The anatomy of a DQG certificate for MgF⁻, (8e, 7o)

The bond length is set to 1.82 Å. H is the Coulomb Hamiltonian of 8 electrons in the 7 natural orbitals of a ¹A₁ CASSCF/cc-pVDZ solution, with 7 inner orbitals (5 a₁, 1 b₁, 1 b₂) kept full. This finite model is defined by its integrals in double precision, and its lower bounds say nothing about the continuum.

Orbitals (C2v labels; outer means beyond the valence shells):
1 (a₁): F 2sσ
2 (a₁): F 2pσ
3 (b₁), 4 (b₂): F 2pπ
5 (b₁), 6 (b₂): outer F pπ
7 (a₁): outer F pσ

The determinant Φ with occupations |2222000⟩ lies at −299.1093 hartree. E is H's lowest singlet eigenvalue, in millihartree (mEh) from there, and −E will be called the correlation energy. Which spin and symmetry blocks of the D, Q and G conditions carry the lower bound, and which squares hold its slack?

Energy bounds are rounded outwards (lower ones down, upper ones up). The gaps and percentages that follow come from the printed numbers, except the channels' shares in Φ and Ψ, which are rounded to add up to 100%.

⟨H⟩ is linear in the one- and two-electron density matrices (the moments), so its minimum under conditions that every state obeys is a lower bound, here certified in interval arithmetic. The minimizing moments are called the optimum. With annihilators a, occupations n = a†a and their total N, ⟨B†B⟩ ≥ 0 for any linear combination B of monomials aa (D), a†a† (Q) or a†a (G). For aaa (T1) or a†aa (T2), the three-electron terms cancel in ⟨B†B + BB†⟩ ≥ 0. T2′ is ⟨B†B + CC†⟩ ≥ 0, where C is of type a†aa and B adds single annihilators to it. The moments are spin-invariant, and obey the sum rules ⟨X(N − 8)⟩ = ⟨XS_z⟩ = 0 for X = 1 or a†a. So the 8 electrons form 10 singlet and 18 triplet pairs, and the 6 holes 6 and 9. The singlet operators are P(p,q) = (a_p↑a_q↓ + a_q↑a_p↓)/√2, P(p,p) = a_p↑a_p↓ and C(p,q) = (a†_p↑a_q↑ + a†_p↓a_q↓)/√2, and the triplets are represented by R(p,q) = a_p↑a_q↑ and M(p,q) = a†_p↑a_q↓. Each condition thus splits into a singlet and a triplet channel, which are matrices with a row for each operator.

Full CI (142 ¹A₁ functions) gives a state Ψ with the leading weights |2222000⟩ 0.973, |2211110⟩ 0.0056, |2112101⟩ 0.0053, |2121011⟩ 0.0053, |2022002⟩ 0.0033, |2202200⟩ 0.0033 and occupations 1.999, 1.982, 1.981, 1.981, 0.019, 0.019, 0.018. Ψ proves E ≤ −96.9230 and is numerically exact, so a lower bound's gap to that is its own slack. DQG gives E ≥ −98.793 in 0.09 s, a gap of 1.870 mEh, or 1.9% of the correlation energy.

The multipliers found write H − L = Σ w B†B, with L the bound and w ≥ 0 in mEh, up to the sum rules and the spin average. So in Φ the squares add up to −L = 98.793 mEh. These are the largest, with the leading terms of each normalized B (all such details are uncertified).
block | terms of B that annihilate Φ | its other terms | w | ⟨B†B⟩ in Φ | product
G singlet A₁ | 0.60 C(2,7) + 0.55 C(3,5) − 0.55 C(4,6) + … | 0.12 C(5,3) − 0.12 C(6,4) + 0.11 C(7,2) − 0.02 C(1,1) + … | 2009 | 0.040 | 80.4
G triplet A₁ | 0.56 M(2,7) + 0.53 M(3,5) − 0.53 M(4,6) + … | −0.05 M(7,2) − 0.05 M(5,3) + 0.05 M(6,4) + 0.01 M(7,1) | 1322 | 0.0069 | 9.12
D singlet A₁ | 0.59 P(7,7) + 0.57 P(5,5) + 0.57 P(6,6) + … | 0.04 P(2,2) + 0.04 P(3,3) + 0.04 P(4,4) + 0.02 P(1,1) | 521 | 0.0054 | 2.81
Q singlet A₁ | 0.58 P†(2,2) + 0.56 P†(3,3) + 0.56 P†(4,4) + … | 0.04 P†(7,7) + 0.04 P†(5,5) + 0.04 P†(6,6) | 534 | 0.0047 | 2.51
That is 96% of the sum.

In Ψ they add up to the gap, and the bound would be exact if every B annihilated Ψ. These are the largest there.
block | terms of B that annihilate Φ | its other terms | w | ⟨B†B⟩ in Ψ | product
G singlet A₁ | 0.60 C(2,7) + 0.55 C(3,5) − 0.55 C(4,6) + … | 0.12 C(5,3) − 0.12 C(6,4) + 0.11 C(7,2) − 0.02 C(1,1) + … | 2009 | 0.00023 | 0.462
G triplet A₁ | 0.85 M(1,1) − 0.34 M(1,2) − 0.22 M(7,7) + … | none above 0.01 | 2626 | 0.000047 | 0.123
G singlet A₁ | 0.77 C(2,7) − 0.43 C(3,5) + 0.43 C(4,6) + … | 0.08 C(2,2) − 0.04 C(3,3) − 0.04 C(4,4) − 0.02 C(7,2) + … | 703 | 0.00017 | 0.120
G singlet B₁ | 0.68 C(3,7) + 0.65 C(2,5) − 0.21 C(1,5) + … | −0.01 C(5,1) + … | 707 | 0.00017 | 0.120
That is 44% of the sum.

Each channel's share of those two sums, over all its squares before rounding, and the bound without it:
channel | rows | in Φ | in Ψ | E ≥ without it | factor on the gap
D singlet | 28 | 3% | 2% | −100.82 | ×2.08
D triplet | 21 | < 1% | < 1% | −98.793 | ×1.00
Q singlet | 28 | 5% | 9% | −106.38 | ×5.06
Q triplet | 21 | < 1% | 3% | −99.31 | ×1.28
G singlet | 49 | 82% | 70% | −578 | ×257
G triplet | 49 | 10% | 16% | −104.50 | ×4.05

Without the G singlet, the optimum violates G, for example on orbitals 2 [F 2pσ], 3, 4 [F 2pπ], 5, 6 [outer F pπ] and 7 [outer F pσ]. Take B₁ = a†₆↑a₄↑, B₂ = a†₅↑a₃↑ and B₃ = a†₂↑a₇↑.
rounded mean of | Ψ | optimum
B₁†B₁ = n₄↑(1−n₆↑) = n₄↑ − n₄↑n₆↑ | 0.990 | 0.935
B₂†B₂ = n₃↑(1−n₅↑) = n₃↑ − n₃↑n₅↑ | 0.990 | 0.935
B₃†B₃ = (1−n₂↑)n₇↑ = n₇↑ − n₂↑n₇↑ | 0.009 | 0.065
B₁†B₂ = a†₄↑a₆↑a†₅↑a₃↑ = −a†₄↑a†₅↑a₆↑a₃↑ | −0.007 | −0.001
B₁†B₃ = a†₄↑a₆↑a†₂↑a₇↑ = −a†₂↑a†₄↑a₇↑a₆↑ | 0.031 | 0.245
B₂†B₃ = a†₃↑a₅↑a†₂↑a₇↑ = −a†₂↑a†₃↑a₇↑a₅↑ | −0.031 | −0.245
For B = B₁ − B₂ − 3B₃, the last column gives ⟨B†B⟩ = 0.935 + 0.935 + 9×0.065 + 2×0.001 − 6×0.245 − 6×0.245 = −0.483, against 1.703 in Ψ.

Without the Q singlet, the optimum violates Q, for example on orbitals 2 [F 2pσ] and 7 [outer F pσ]. Take B₁ = a†₇↑a†₇↓ and B₂ = a†₂↑a†₂↓.
rounded mean of | Ψ | optimum
B₁†B₁ = (1−n₇↑)(1−n₇↓) = 1 − n₇↑ − n₇↓ + n₇↑n₇↓ | 0.9852 | 0.9852
B₂†B₂ = (1−n₂↑)(1−n₂↓) = 1 − n₂↑ − n₂↓ + n₂↑n₂↓ | 0.0036 | 0.0024
B₁†B₂ = a₇↓a₇↑a†₂↑a†₂↓ = a†₂↑a†₂↓a₇↓a₇↑ | −0.0584 | −0.0660
In the last column the cross term's size exceeds the Cauchy–Schwarz limit √(0.9852×0.0024) = 0.0486. For B = B₁ + 11B₂, ⟨B†B⟩ = 0.9852 + 121×0.0024 − 22×0.0660 = −0.1764, against 0.1360 in Ψ.

Without the G triplet, the optimum violates G, for example on orbitals 2 [F 2pσ], 3 [F 2pπ], 5 [outer F pπ] and 7 [outer F pσ]. Take B₁ = a†₇↑a₂↓, B₂ = a†₅↑a₃↓ and B₃ = a†₃↑a₅↓.
rounded mean of | Ψ | optimum
B₁†B₁ = n₂↓(1−n₇↑) = n₂↓ − n₂↓n₇↑ | 0.9854 | 0.9857
B₂†B₂ = n₃↓(1−n₅↑) = n₃↓ − n₃↓n₅↑ | 0.9851 | 0.9851
B₃†B₃ = (1−n₃↑)n₅↓ = n₅↓ − n₃↑n₅↓ | 0.0037 | 0.0057
B₁†B₂ = a†₂↓a₇↑a†₅↑a₃↓ = −a†₂↓a†₅↑a₇↑a₃↓ | 0.0014 | 0.0018
B₁†B₃ = a†₂↓a₇↑a†₃↑a₅↓ = −a†₂↓a†₃↑a₇↑a₅↓ | 0.0107 | 0.0285
B₂†B₃ = a†₃↓a₅↑a†₃↑a₅↓ = −a†₃↑a†₃↓a₅↓a₅↑ | 0.0581 | 0.0742
For B = B₁ + 2B₂ − 24B₃, the last column gives ⟨B†B⟩ = 0.9857 + 4×0.9851 + 576×0.0057 + 4×0.0018 − 48×0.0285 − 96×0.0742 = −0.2747, against 0.9714 in Ψ.

Without the D singlet, the optimum violates D, for example on orbitals 2 [F 2pσ] and 7 [outer F pσ]. Take B₁ = a₂↓a₂↑ and B₂ = a₇↓a₇↑.
rounded mean of | Ψ | optimum
B₁†B₁ = n₂↑n₂↓ | 0.9854 | 0.9859
B₂†B₂ = n₇↑n₇↓ | 0.0037 | 0.0032
B₁†B₂ = a†₂↑a†₂↓a₇↓a₇↑ | −0.0584 | −0.0650
In the last column the cross term's size exceeds the Cauchy–Schwarz limit √(0.9859×0.0032) = 0.0562. For B = B₁ + 12B₂, ⟨B†B⟩ = 0.9859 + 144×0.0032 − 24×0.0650 = −0.1133, against 0.1166 in Ψ.

Without the Q triplet, the optimum violates Q, for example on orbitals 1 [F 2sσ], 3, 4 [F 2pπ], 5, 6 [outer F pπ] and 7 [outer F pσ]. Take B₁ = a†₁↑a†₇↑, B₂ = a†₃↑a†₅↑ and B₃ = a†₄↑a†₆↑.
rounded mean of | Ψ | optimum
B₁†B₁ = (1−n₁↑)(1−n₇↑) = 1 − n₁↑ − n₇↑ + n₁↑n₇↑ | 0.00018 | 0.00021
B₂†B₂ = (1−n₃↑)(1−n₅↑) = 1 − n₃↑ − n₅↑ + n₃↑n₅↑ | 0.00033 | 0.00020
B₃†B₃ = (1−n₄↑)(1−n₆↑) = 1 − n₄↑ − n₆↑ + n₄↑n₆↑ | 0.00033 | 0.00020
B₁†B₂ = a₇↑a₁↑a†₃↑a†₅↑ = a†₃↑a†₅↑a₇↑a₁↑ | 0.00007 | 0.00022
B₁†B₃ = a₇↑a₁↑a†₄↑a†₆↑ = a†₄↑a†₆↑a₇↑a₁↑ | −0.00007 | −0.00022
B₂†B₃ = a₅↑a₃↑a†₄↑a†₆↑ = a†₄↑a†₆↑a₅↑a₃↑ | 0.00012 | 0.00013
For B = B₁ − B₂ + B₃, the last column gives ⟨B†B⟩ = 0.00021 + 0.00020 + 0.00020 − 2×0.00022 − 2×0.00022 − 2×0.00013 = −0.00053, against 0.00032 in Ψ.

Dropping a single symmetry block of G gives these lower bounds, and factors on the gap.
symmetry | rows | singlet | triplet
A₁ | 17 | −578 (×257) | −104.49 (×4.05)
A₂ | 8 | −101.90 (×2.66) | −98.816 (×1.01)
B₁ | 12 | −103.12 (×3.31) | −98.812 (×1.01)
B₂ | 12 | −103.12 (×3.31) | −98.812 (×1.01)

Adding three-index channels to DQG, one at a time:
added | rows | E ≥ | gap closed | seconds
T1 doublet | 112 | −98.446 | 19% | 0.2
T1 quartet | 35 | −98.789 | 0.2% | 0.1
T2′ doublet | 350 | −97.1146 | 90% | 0.6
T2′ quartet | 147 | −98.258 | 29% | 0.2
all four | 644 | −97.1146 | 90% | 0.8